Entropy of multiple bonds with restricted valence on the square lattice

Each edge of the infinite square lattice has a bond order from 0 to 2, and the four orders at a vertex must sum to 1, 3 or 8. All such assignments have weight 1. Bound κ = lim Z^(1/N), where Z sums these weights on a rectangle of N vertices, with the outgoing edges free. The entropy per vertex is ln κ.

Bounds are rounded outwards (lower ones down, upper ones up), and the gaps between them come from the printed numbers.

Let λₙ and μₙ be the growth factors of Z per row on an open strip and on a cylinder, with rows of n vertices. Building Z column by column instead uses a matrix S that is symmetric, because the weights are mirror symmetric. Rayleigh's principle for S, with half of a strip as trial vector, gives κ^(n−m) ≥ λₙ/λₘ for even m < n, and tr Sⁿ gives κⁿ ≤ μₙ for even n (Calkin–Wilf).

Each growth factor is the top eigenvalue of a transfer matrix T, in which a row stands for the n edges that lead to the next. Rows equivalent under spatial symmetry form one class. Entry (i, j) sums the weights of all rows of class j that can follow one of class i. Rows that are forbidden, or that nothing can follow, are left out.

With no vertices a row is one free edge, so λ₀ = 3.
Strip of 1, on 0, 1, 2: T = [4 4 2; 4 2 1; 2 1 1] has the characteristic factor x³ − 7x² − 7x + 4, so λ₁ ≈ 7.8289.
Strip of 2, on 00, 01, 02, 11, 12, 22: T = [6 10 6 6 6 2; 5 9 4 3 4 1; 3 4 3 2 2 0; 6 6 4 2 2 1; 3 4 2 1 1 0; 2 2 0 1 0 1] maps (51, 39, 21, 33, 18, 10) to (1148, 871, 474, 736, 402, 223), so 223/10 ≤ λ₂ ≤ 474/21. Numerically, λ₂ ≈ 22.409.
Cylinder of 2, joined both ways round, on 00, 01, 02, 11, 12, 22: T = [4 0 4 4 0 2; 0 6 0 0 3 0; 2 0 2 1 0 0; 4 0 2 2 0 1; 0 3 0 0 1 0; 2 0 0 1 0 1] has the characteristic factor x³ − 9x² − 3x + 20, so μ₂ ≈ 9.0879.
Strip of 3, on 000, 001, 002, 010, 011, 012, 020, 021, 022, 101, 102, 111, 112, 121, 122, 202, 212, 222: T = [8 16 8 7 14 8 4 10 6 6 8 9 8 4 6 2 2 2; 8 10 6 7 13 6 5 7 5 4 3 4 5 3 3 1 1 1; 4 6 4 4 6 3 3 5 2 1 2 3 3 1 1 1 1 0; 7 14 8 4 10 6 1 4 2 9 8 4 6 4 4 2 2 1; 7 13 6 5 7 5 2 5 3 4 5 3 3 2 3 1 1 1; 4 6 3 3 5 2 1 3 1 3 3 1 1 2 1 1 0 0; 4 10 6 1 4 2 1 2 0 4 6 4 4 1 0 2 1 0; 5 7 5 2 5 3 1 1 0 3 3 2 3 0 0 1 1 0; 3 5 2 1 3 1 0 0 1 1 1 2 1 0 1 0 0 0; 6 8 2 9 8 6 4 6 2 2 2 2 2 2 2 0 1 0; 4 3 2 4 5 3 3 3 1 1 1 1 2 1 0 0 1 0; 9 8 6 4 6 2 4 4 4 2 2 2 2 1 2 1 0 1; 4 5 3 3 3 1 2 3 1 1 2 1 0 1 1 1 0 0; 4 6 2 4 4 4 1 0 0 2 2 1 2 0 0 0 1 0; 3 3 1 2 3 1 0 0 1 1 0 1 1 0 0 0 0 0; 2 2 2 2 2 2 2 2 0 0 0 1 2 0 0 0 0 0; 2 2 2 2 2 0 1 2 0 1 2 0 0 1 0 0 0 0; 2 2 0 1 2 0 0 0 0 0 0 1 0 0 0 0 0 1] maps (53, 40, 22, 41, 34, 19, 23, 20, 11, 30, 16, 28, 15, 17, 9, 9, 8, 5) to (3359, 2564, 1390, 2593, 2152, 1176, 1453, 1263, 702, 1909, 1036, 1778, 964, 1053, 588, 562, 522, 328), so 1176/19 ≤ λ₃ ≤ 328/5. Numerically, λ₃ ≈ 63.497.
Cylinder of 3, on 000, 001, 002, 011, 012, 022, 111, 112, 122, 222: T = [0 15 0 0 18 0 5 0 6 0; 5 0 7 11 0 4 0 6 0 1; 0 7 1 0 6 0 2 1 1 0; 0 11 0 0 10 0 2 0 3 0; 3 0 3 5 1 1 0 2 0 0; 0 4 0 0 2 0 1 0 0 0; 5 0 6 6 0 3 0 3 0 1; 0 6 1 0 4 0 1 0 1 0; 2 0 1 3 0 0 0 1 0 0; 0 3 0 0 0 0 1 0 0 1] maps (30, 24, 13, 19, 11, 6, 17, 10, 6, 4) to (679, 538, 297, 426, 261, 135, 394, 224, 140, 93), so 224/10 ≤ μ₃ ≤ 261/11. Numerically, μ₃ ≈ 22.721.

Each eigenvalue lies between a Rayleigh quotient and the largest ratio (Tv)ᵢ/vᵢ of a positive vector (Collatz–Wielandt), and what follows uses those enclosures unrounded, or the exact values. The table takes the best m, and gives the least gap so far in ln κ over the entropy, Δ ≈ 1.04 per vertex.
n | m | κ ≥ | κ ≤ | gap/Δ | time
1 | 0 | 2.6096 | – | – | <0.01 s
2 | 0 | 2.7330 | 3.0147 | 9.4% | <0.01 s
3 | 2 | 2.8334 | – | 6.0% | <0.01 s
4 | 2 | 2.8350 | 2.8393 | 0.15% | <0.01 s
5 | 4 | 2.8363 | – | 0.10% | <0.01 s
6 | 4 | 2.836331 | 2.836375 | 0.0015% | 0.01 s
7 | 6 | 2.836347 | – | 0.00095% | <0.01 s
8 | 6 | 2.83634780 | 2.83634855 | 2.5×10⁻⁵% | 0.1 s
9 | 8 | 2.83634801 | – | 1.8×10⁻⁵% | 0.1 s
10 | 8 | 2.836348019 | 2.836348039 | 6.8×10⁻⁷% | 1 s

Parity matters here: λ₂/λ₁ = 2.862 exceeds κ and μ₃^(1/3) = 2.8323 is below κ.

Altogether 1.0425173158 ≤ ln κ ≤ 1.0425173230. With activities exp(∓0.0002/2) for state 2, μ₁₀ gives κ ≤ 2.836280224 and κ ≤ 2.836415859. By convexity, with κ ≥ 2.836348019, its share ρ of the edges obeys 0.119512 ≤ ρ ≤ 0.119589.